Ground-state bootstrap of coupled anharmonic modes

On the whole of ℝ², with ħ = 1, H = ½(p_x² + p_y²) + V and
  V = 2x² + x⁴ + 0.1y⁴ − 0.5x²y².
Bound the ground energy E₀ on both sides.

Bounds, including derived ones, are rounded outwards (lower ones down, upper ones up). Widths, growth factors and percentages come from the printed numbers, and keep two significant digits.

The ground state is invariant under y → −y and x → −x. The partial derivatives of V are
  V_x = 4x³ − xy² + 4x
  V_y = −x²y + 0.4y³
Stationarity, ⟨[H, O]⟩ = 0, gives
  O = xp_x: ⟨p_x²⟩ = 4⟨x⁴⟩ − ⟨x²y²⟩ + 4⟨x²⟩
  O = yp_y: ⟨p_y²⟩ = −⟨x²y²⟩ + 0.4⟨y⁴⟩
So E₀ = ⟨ε⟩, with ε = 3x⁴ − 1.5x²y² + 0.3y⁴ + 4x².

Every state has ⟨O†O⟩ ≥ 0, and the ground state also has ⟨O†[H, O]⟩ ≥ 0, as O cannot lower its energy. For O = ∂_x + W, with a polynomial W, these are ⟨P⟩ ≥ 0 and ⟨N⟩ ≥ 0, where
  P = xV_x + W² − W_x, N = ½V_xx − 2WV_x + 0.5|∇W|², and likewise in the other variables.

From below:
  O = ∂_x + 2x: P₁ = 4x⁴ − x²y² + 8x² − 2
  O = ∂_y + 0.4y: P₂ = −x²y² + 0.4y⁴ + 0.16y² − 0.4
  ε − 0.5P₁ − 0.5P₂ = x⁴ − 0.5x²y² + 0.1y⁴ − 0.08y² + 1.2
This equals 1.15 + vᵀGv, where the positive pivots of G's Gaussian elimination show that it is a sum of squares:
  v = (y², x², 1), G = [0.1, −0.25, −0.04; −0.25, 1, 0; −0.04, 0, 0.05], pivots ≈ 0.10, 0.38, 0.0073
Hence E₀ ≥ 1.15.

From above:
  O = ∂_x + 2.5x: N₃ = −20x⁴ + 5x²y² − 14x² − 0.5y² + 5.125
  O = ∂_y + 1.3y: N₄ = 2.6x²y² − 1.04y⁴ − 0.5x² + 0.6y² + 0.845
  −ε − 0.27N₃ − 0.4N₄ = 2.4x⁴ − 0.89x²y² + 0.116y⁴ − 0.02x² − 0.105y² − 1.72175
This equals −1.83 + vᵀGv:
  v = (y², x², 1), G = [0.116, −0.445, −0.0525; −0.445, 2.4, −0.01; −0.0525, −0.01, 0.10825], pivots ≈ 0.12, 0.69, 0.020
Hence E₀ ≤ 1.83.

Give weight 1 to x and y and weight 2 to each momentum. Both conditions, for all O up to a total weight, and stationarity, for products of two such O, form a semidefinite program in the moments. Its least and greatest ⟨H⟩ bound E₀, and its duals are checked exactly. The width between the bounds is relative to the zero-point energy, E₀ − min V ≈ 1.38.

constraints | free moments | lower | upper | width | seconds
⟨V⟩ with position moments only | 5 | −0.0001 | none | — | 0.03
weight 2, without ⟨O†[H, O]⟩ ≥ 0 | 5 | 1.15 | none | — | 0.03
weight 2 (8 operators) | 5 | 1.15 | 1.81 | 0.48 | 0.05
weight 3 (16 operators) | 10 | 1.3795 | 1.409 | 0.021 | 0.08
weight 4 (30 operators) | 16 | 1.381840 | 1.38245 | 4.4×10⁻⁴ | 0.2
weight 5 (50 operators) | 25 | 1.38186944 | 1.3818709 | 1.1×10⁻⁶ | 0.4
weight 6 (80 operators) | 35 | 1.38186949 | 1.38186952 | 2.2×10⁻⁸ | 1

Trial states give E₀ ≤ 1.3846 (Hartree product) and E₀ ≤ 1.38186951 (44 oscillator states a variable). The bootstrap's upper bound passes the first at weight 4.

With constraints left out at weight 4, each bound's distance from the opposite end of the best interval, [1.38186949, 1.38186951], grows by the factor in brackets:

restriction | lower | upper
⟨O†O⟩ only without momenta | 1.03 (×12000) | 1.423 (×71)
⟨O†[H, O]⟩ ≥ 0 only to weight 3, stationarity kept | 1.3795 (×80) | 1.409 (×47)
⟨O†O⟩ only to weight 3 | 1.3796 (×77) | 1.3917 (×17)
no O of weight 4 acts on x | 1.38125 (×21) | 1.396 (×24)
no O of weight 4 acts on y | 1.3799 (×67) | 1.403 (×36)

The same constraints bound other means. The further columns are uncertified.

mean of | certified at weight 4 | a loose optimum at weight 2, without ⟨O†[H, O]⟩ ≥ 0 | Hartree product state
x² | [0.21125, 0.21142] | 0.25 | 0.21
y² | [0.7058, 0.7108] | 1.13 | 0.70
x²y² | [0.1607, 0.1619] | 0.29 | 0.15
x⁴ | [0.12716, 0.12736] | 0.064 | 0.13
p_x² | [1.19282, 1.19339] | 0.99 | 1.20

The covariance of x² and y² is in [0.0104, 0.0128], so they are correlated. The variance of y is at least 0.705, so the dipole sum rule makes its polarizability at least 4 × 0.705² ≥ 1.988. A Gaussian with variances 0.21 and 0.66 gives E₀ ≤ 1.3984, above the best upper bound by 1.2% of the zero-point energy.